Boundary terms in a cluster bound for the periodic Anderson model on the dimerized chain at n = 7/4

Spin-½ electrons move on an infinite one-dimensional lattice with sites A and B in each cell. Each site i also has a second orbital, labelled i′. Each cell's bonds, with the far end's cell offset in brackets, are of two types:
  α (strong): A–B, with t = 1
  β (weak): B–A(1), with t = 0.3
Each site has two bonds.

  H = −Σ_bonds t T_ij + Σ_sites [U₂ d_i′ − v T_ii′],

with T_ij = Σ_σ (c†_iσ c_jσ + h.c.), n_i = n_i↑ + n_i↓ and d_i = n_i↑ n_i↓. Here U₂ = 8 and v = 0.5. There are n = 7/4 electrons per site, or 7/2 per cell, and e is the ground-state energy per site.

Take the cluster A0 B0 A1, with sites numbered 1 to 3 in that order. Sites are named by position, so B1 is site B of cell 1. Which equalities between the means of equivalent operators raise its lower bound on e most, starting from equal weights?

Bounds are rounded outwards (lower ones down, upper ones up), and a tiny safety margin can shift even round values. Gaps and percentages come from the printed numbers.

Averaging a ground state over the lattice's symmetries keeps its energy and gives equivalent terms equal means. All sites are equivalent. So if a cluster operator h has the same total coefficient, for each type of term, as one cell of H − μ Σ (n_i + n_i′), then 2e − 3.5μ = ⟨h⟩, which is at least the lowest level λ of h over all sectors of particle number and Sᶻ. Each bound has its own best μ, and a cluster's means refer to a mixture of the lowest states of h with the right density. The cluster has the bonds α 12, β 23. Equal weights give
  h = −(1/3)(T_11′ + T_22′ + T_33′) − T_12 − 0.3 T_23 + (16/3)(d_1′ + d_2′ + d_3′) − μ[(2/3)(n_1 + n_1′ + n_2 + n_2′ + n_3 + n_3′)],
and e ≥ −1.4012 at μ ≈ 0.19. The largest sector has 400 states. Some of the means that should agree are (uncertified)
  T_11′ 0.711, T_22′ 0.604, T_33′ 1.457;
  n_1 1.038, n_2 0.999, n_3 1.407;
  n_1′ 0.592, n_2′ 0.691, n_3′ 0.523.

Upper bounds come from trial states. Uncorrelated sites, filled at random so as to minimize just the on-site terms, have energy about −0.6772. A Hartree–Fock state in a doubled cell (local spins up to 0.44 per orbital, a net spin of 0.11 per site, orbital occupations that differ by up to 0.38 on equivalent sites) gives e ≤ −1.2091. Matrix-product states of bond dimension 16, 40 and 100 give e ≤ −1.2457, −1.2479 and −1.2481. A gap is the distance from a lower bound to −1.2481, relative to the energy −0.6772 + 1.2481 = 0.5709 gained over the uncorrelated sites.

If operators F and G are equivalent in the lattice, a multiple of F − G may be added to h, and the best one forces ⟨F⟩ = ⟨G⟩. We write S_i for the spin at i, X_ij = Σ_σ (c†_iσ c_jσ + h.c.) n_i,−σ, Y_ij = Σ_σ (c†_iσ c_jσ + h.c.)(n_i,−σ − n_j,−σ)² and S_ij = ½ c†_i σ c_j + h.c. (σ being the Pauli matrices). For the five types of operator whose means disagree most, among simple ones on up to three orbitals, imposing just the most violated relation gives
  Y_33′ − Y_22′, with mean 1.046: e ≥ −1.3217;
  X_33′ − X_22′, with mean 0.955: e ≥ −1.3203;
  T_33′ − T_22′, with mean 0.853: e ≥ −1.3257;
  n_2′ T_33′ − n_3′ T_22′, with mean 0.684: e ≥ −1.3761;
  n_2 T_33′ − n_3 T_22′, with mean 0.579: e ≥ −1.3812.
Each step below makes such trials and keeps the best, reoptimizing all coefficients. An arrow is a translation, and ~ another symmetry.
step | F | G | their sites | ⟨F⟩, ⟨G⟩ before | both after | lower bound | its rise as a share of the starting gap
1 | X_33′ | X_22′ | A1 ~ B0 | 1.269, 0.314 | 0.456 | −1.3203 | 53%
2 | T_33′ | T_22′ | A1 ~ B0 | 0.998, 0.717 | 0.841 | −1.3109 | 6.1%
3 | n_3 n_3′ | n_2 n_2′ | A1 ~ B0 | 0.736, 0.544 | 0.605 | −1.3087 | 1.4%
4 | S_2′·S_33′ | S_3′·S_22′ | B0 A1 ~ A1 B0 | 0.121, −0.039 | 0.049 | −1.3048 | 2.5%
5 | d_3 | d_1 | A1 → A0 | 0.458, 0.272 | 0.301 | −1.3021 | 1.8%
6 | Y_11′ | Y_33′ | A0 → A1 | 0.605, 0.499 | 0.554 | −1.3003 | 1.2%
7 | n_3′ T_2′3 | n_2′ T_23′ | A1 B0 ~ B0 A1 | 0.269, 0.050 | 0.109 | −1.2995 | 0.5%
8 | X_2′2 | X_3′3 | B0 ~ A1 | 0.097, 0.026 | 0.068 | −1.2959 | 2.4%
9 | n_2′ T_12 | n_1′ T_12 | B0 A0 ~ A0 B0 | 1.127, 0.977 | 1.068 | −1.2950 | 0.6%
10 | n_1 S_2·S_2′ | n_2 S_1·S_1′ | A0 B0 ~ B0 A0 | −0.099, −0.151 | −0.118 | −1.2928 | 1.4%
11 | n_2 T_12′ | n_1 T_1′2 | B0 A0 ~ A0 B0 | −0.348, −0.452 | −0.393 | −1.2916 | 0.8%
12 | n_3′ T_22′ | n_2′ T_33′ | A1 B0 ~ B0 A1 | 0.559, 0.483 | 0.523 | −1.2908 | 0.5%

At step 2 the largest mismatch, 0.377 between n_2 T_33′ and n_3 T_22′, would have gained 0.0041, against 0.0094 for the one kept. Steps 1, 3, 4, 5, 6, 7, 8, 9, 10, 11 and 12 bring in operators that h did not contain. Rounded to three decimals, the final certificate, at μ = 0.215, adds to h
  0.069(X_33′ − X_22′) + 0.305(T_33′ − T_22′) + 0.081(n_3 n_3′ − n_2 n_2′) + 0.1(S_2′·S_33′ − S_3′·S_22′) + 0.094(d_3 − d_1) + 0.02(Y_11′ − Y_33′) + 0.025(n_3′ T_2′3 − n_2′ T_23′) + 0.208(X_2′2 − X_3′3) + 0.064(n_2′ T_12 − n_1′ T_12) + 0.204(n_1 S_2·S_2′ − n_2 S_1·S_1′) + 0.048(n_2 T_12′ − n_1 T_1′2) + 0.037(n_3′ T_22′ − n_2′ T_33′).
With 0, 1, 2, … electrons the lowest levels are about 0.00, −1.40, −2.79, −3.13, −3.320, −3.335, −3.334, −3.28, −2.77, −1.38, 3.71, 8.92, 14.28. The proved minimum gives e ≥ [−3.3351 + 0.215 × 3.5]/2 = −1.2913. A separate certificate, not shown, has less rounded coefficients, and its own minimum over all particle numbers gives −1.2908.

Optimizing the weights of H's terms imposes 8 relations and gives −1.2963. Whole families (on any orbitals, primed or not), with P_ij = c†_i↑ c†_i↓ c_j↓ c_j↑ + h.c. and R_kij = c†_k↑ c†_k↓ (c_i↓ c_j↑ + c_j↓ c_i↑) + h.c., add to that:
family | more relations | lower bound | share of that gap closed
+ S_k·S_ij | 12 | −1.2849 | 24%
+ n_k S_i·S_j | 12 | −1.2861 | 21%
+ n_k T_ij | 12 | −1.2862 | 21%
+ d_k S_i·S_j | 12 | −1.2898 | 13%
+ S_i·S_j | 4 | −1.2914 | 10%
+ n_i n_j | 4 | −1.2917 | 10%
+ n_k n_i n_j | 4 | −1.2922 | 8.5%
+ R_kij | 12 | −1.2922 | 8.5%
+ d_k T_ij | 12 | −1.2930 | 6.8%
+ X_ij | 12 | −1.2931 | 6.6%
+ T_ij | 2 | −1.2935 | 5.8%
+ n_i d_j | 12 | −1.2938 | 5.2%
+ Y_ij | 4 | −1.2952 | 2.3%
+ P_ij | 4 | −1.2957 | 1.2%
+ d_i | 2 | −1.2960 | 0.6%
+ d_i d_j | 4 | −1.2961 | 0.4%
+ the families on up to two orbitals together | 48 | −1.2827 | 28%
+ the families on up to three orbitals together | 124 | −1.2757 | 43%
The first eight families' largest mismatches at the optimized weights are S_2′·S_33′ 0.125 against S_3′·S_22′ −0.035; n_1 S_2·S_2′ −0.123 against n_2 S_1·S_1′ −0.191; n_2 T_2′3 0.237 against n_3 T_23′ −0.148; d_1 S_2·S_2′ −0.022 against d_2 S_1·S_1′ −0.052; S_3·S_3′ −0.119 against S_1·S_1′ −0.165; n_1 n_1′ 0.623 against n_3 n_3′ 0.572; n_1 n_1′ n_2 0.469 against n_1 n_2 n_2′ 0.407; R_32′3′ 0.118 against R_22′3′ −0.038.
The last row took 31 s from a warm start, and the twelve chosen relations reach 88% of its gain over their starting point.

The gap 0.0276 of the best bound splits among the terms of H by the difference of their uncertified means:
term | coefficient per site | mean in the bound | in the best trial state | part of the gap
d_i′ | 8 | 0.0017 | 0.0018 | 0.0008
T_ii′ | −0.5 | 0.8409 | 0.8549 | −0.0070
T_ij on α bonds | −0.5 | 1.5462 | 1.5534 | −0.0036
T_ij on β bonds | −0.15 | 0.6359 | 0.3880 | 0.0372
These approximate parts add up to 0.0274.

Result: −1.2757 ≤ e ≤ −1.2481, a gap of 4.8%. The lower bound comes from adding the families on up to three orbitals together, by a separate certificate that is not shown. The best mean-field energy found, −1.2091, is too high by 0.0390 to 0.0666.